Casimir bounds for spins 2 on a hexagonal bipyramid

All 8 sites have spin s = 2. H = Σ J Sᵢ·Sⱼ over 18 bonds:
J = 4 on 1–7, 2–8, 3–7, 4–8, 5–7, 6–8
J = 1 on 1–2, 1–6, 1–8, 2–3, 2–7, 3–4, 3–8, 4–5, 4–7, 5–6, 5–8, 6–7
Bound E₀, the lowest of its 390,625 energies, by splitting H into solvable pieces.

Bounds are rounded outwards (lower ones down, upper ones up). Gaps, the slack and its shares come from the printed numbers.

If H is a sum of pieces, E₀ is at least the sum of their lowest eigenvalues. S(A) sums the spins on the sites A, so S(A)² = Σ s(s+1) + 2Σ Sᵢ·Sⱼ. Two such spins of sizes a and b, coupled to c (written a ⊗ b → c), have S(A)·S(B) = [c(c+1) − a(a+1) − b(b+1)]/2. Images are under the 12 symmetries generated by (2 6)(3 5) and (1 2 3 4 5 6)(7 8).

Minimizing each bond, E₀ ≥ −12×2×(2 + 1) − 6×4×2×(2 + 1) = −216. That would need S₇·S(1…6) = −6×6 = −36, below its minimum −26.

A star is a site with some of its neighbours. A linear program shares the couplings among stars:
  S₇·S(1,2,3,5) ≥ −2×(8 + 1) = −18 [6 images]
  0.5 S₁·S(2,6,7) ≥ −0.5×2×(6 + 1) = −7; likewise S₂·S(1,3,8), S₃·S(2,4,7), S₄·S(3,5,8), S₅·S(4,6,7) and S₆·S(1,5,8)
  0.5 S₇·S(1,3,5) ≥ −0.5×2×(6 + 1) = −7; likewise S₈·S(2,4,6)
Pairs in several pieces get their full J: 2×0.5 = 1 on 1–2; 3×1 + 2×0.5 = 4 on 1–7 (and pairs equivalent by symmetry). So E₀ ≥ −6×18 − 6×7 − 2×7 = −164. No weights do better: ⟨Sᵢ·Sⱼ⟩ = −14/3 on 1–2, 1–6, 1–7, 2–3, 2–8, 3–4, 3–7, 4–5, 4–8, 5–6, 5–7, 6–8; −4 on 1–8, 2–7, 3–8, 4–7, 5–8, 6–7 obeys all such inequalities at this energy. But it makes S(1,2,7)² = 18 + 2×(−2×14/3 − 4) = −26/3, below its minimum 0.

Adding triangles:
  3 S₇·S(1,3,5) ≥ −3×2×(6 + 1) = −42; likewise S₈·S(2,4,6)
  0.25 S(1,2,7)² ≥ 0 [12 images]
Pairs in several pieces get their full J: 2×0.5 = 1 on 1–2, 1–8; 3 + 2×0.5 = 4 on 1–7 (and pairs equivalent by symmetry). Subtract the squares' s(s+1) terms, 9×6 = 54. So E₀ ≥ −2×42 − 54 = −138. Bicliques such as S(7,8)·S(1…6) gain nothing.

S(A)², S(B)² and S(A)·S(B) commute, so mixed pieces are solvable too, bonded or not:
  −(1/3) S₁·S(3,4,5,8) + (1/12) S(3,4,5,8)² is least at 2 ⊗ 4 → 6: −(1/3)×8 + (1/12)×20 = −1 [6 images]
  S₇·S(1,2,3,5) + (1/6) S(1,2,3,5)² is least at 2 ⊗ 6 → 4: (−14) + (1/6)×42 = −7 [6 images]
  (5/6) S₇·S(1,3,5) − (1/4) S(1,3,5)² is least at 2 ⊗ 6 → 4: (5/6)×(−14) − (1/4)×42 = −133/6 [2 images]
Pairs in several pieces get their full J: 2×1/3 + 2×1/6 = 1 on 1–2; 3×1/3 + 1/6 − 2×1/3 − 1/2 = 0 on 1–3; 2×1/3 − 2×1/3 = 0 on 1–4; 3×1 + 5/6 + 1/6 = 4 on 1–7; 1 + 2×1/6 − 1/3 = 1 on 1–8 (and pairs equivalent by symmetry). Subtract the squares' s(s+1) terms, (9/2)×6 = 27. So E₀ ≥ −6×1 − 6×7 − 2×133/6 − 27 = −358/3.

Any state's mean energy bounds E₀ from above. A collinear state with 2, 4, 6, 7 down frustrates 1–8, 2–7, 3–8, 4–7, 5–8, 6–7 and gives −6×16 − 6×4 + 6×4 = −96. In a coupled state Sᵢ acts as gᵢS(A) (projection theorem), with g = 1 at first. Joining A to B adds the energy K times the product S(A)·S(B), where K = Σ J gᵢgⱼ over the bonds between them:
  Align S(1,3,5) to 6: g = 1/3.
  Align S(2,4,6) to 6: g = 1/3.
  S(1,3,5) with S₇, 6 ⊗ 2 → 4: product (20 − 42 − 6)/2 = −14, K = 3×4×(1/3) = 4, energy −56; g scales by (42 − 14)/20 = 7/5 and −2/5.
  S(1,3,5,7) with S₈, 4 ⊗ 2 → 6: product (42 − 20 − 6)/2 = 8, K = 3×1×(7/15) = 1.4, energy 11.2; g scales by (20 + 8)/42 = 2/3 and 1/3.
  S(1,3,5,7,8) with S(2,4,6), 6 ⊗ 6 → 0: product (0 − 42 − 42)/2 = −42, K = 6×1×(14/45)×(1/3) + 3×1×(−4/15)×(1/3) + 3×4×(1/3)×(1/3) = 76/45, energy −1064/15.
So E₀ ≤ −56 + 11.2 − 1064/15 = −1736/15, with S = 0.

method | certified E₀ | relative gap to −116.65
18 bonds | ≥ −216.00 | 85%
+ 180 stars | ≥ −164.00 | 41%
+ 12 triangles | ≥ −138.00 | 18%
+ 75 bicliques | ≥ −138.00 | 18%
14 pieces as above | ≥ −119.34 | 2.3%
SDP, ⟨O†O⟩ ≥ 0 for O linear in the spins (6 moments, <0.1 s) | ≥ −148.51 | 27%
SDP, O quadratic (59 moments, <0.1 s) | ≥ −116.86 | 0.18%
collinear | ≤ −96.00 | 18%
coupled | ≤ −115.73 | 0.79%
matrix-product state (80 multiplets kept, S = 2, 1 s) | ≤ −116.65 | 0

Uncertified ⟨Sᵢ·Sⱼ⟩, averaged over images, in the matrix-product state (coupled state in brackets): −3.45 (−4.36) on 1–2, −4.59 (−4.67) on 1–7, 2.35 (3.73) on 1–8. The last split's slack, −116.65 + 119.34 = 2.69, divides among its pieces by how far their means in that state (from unrounded correlations) exceed their minima:
piece | mean | minimum | share with images
S₇·S(1,2,3,5) + (1/6) S(1,2,3,5)² | −6.78 | −7 | 49%
−(1/3) S₁·S(3,4,5,8) + (1/12) S(3,4,5,8)² | −0.86 | −1 | 31%
(5/6) S₇·S(1,3,5) − 0.25 S(1,3,5)² | −21.91 | −133/6 | 19%
Rounding makes the shares total 99%.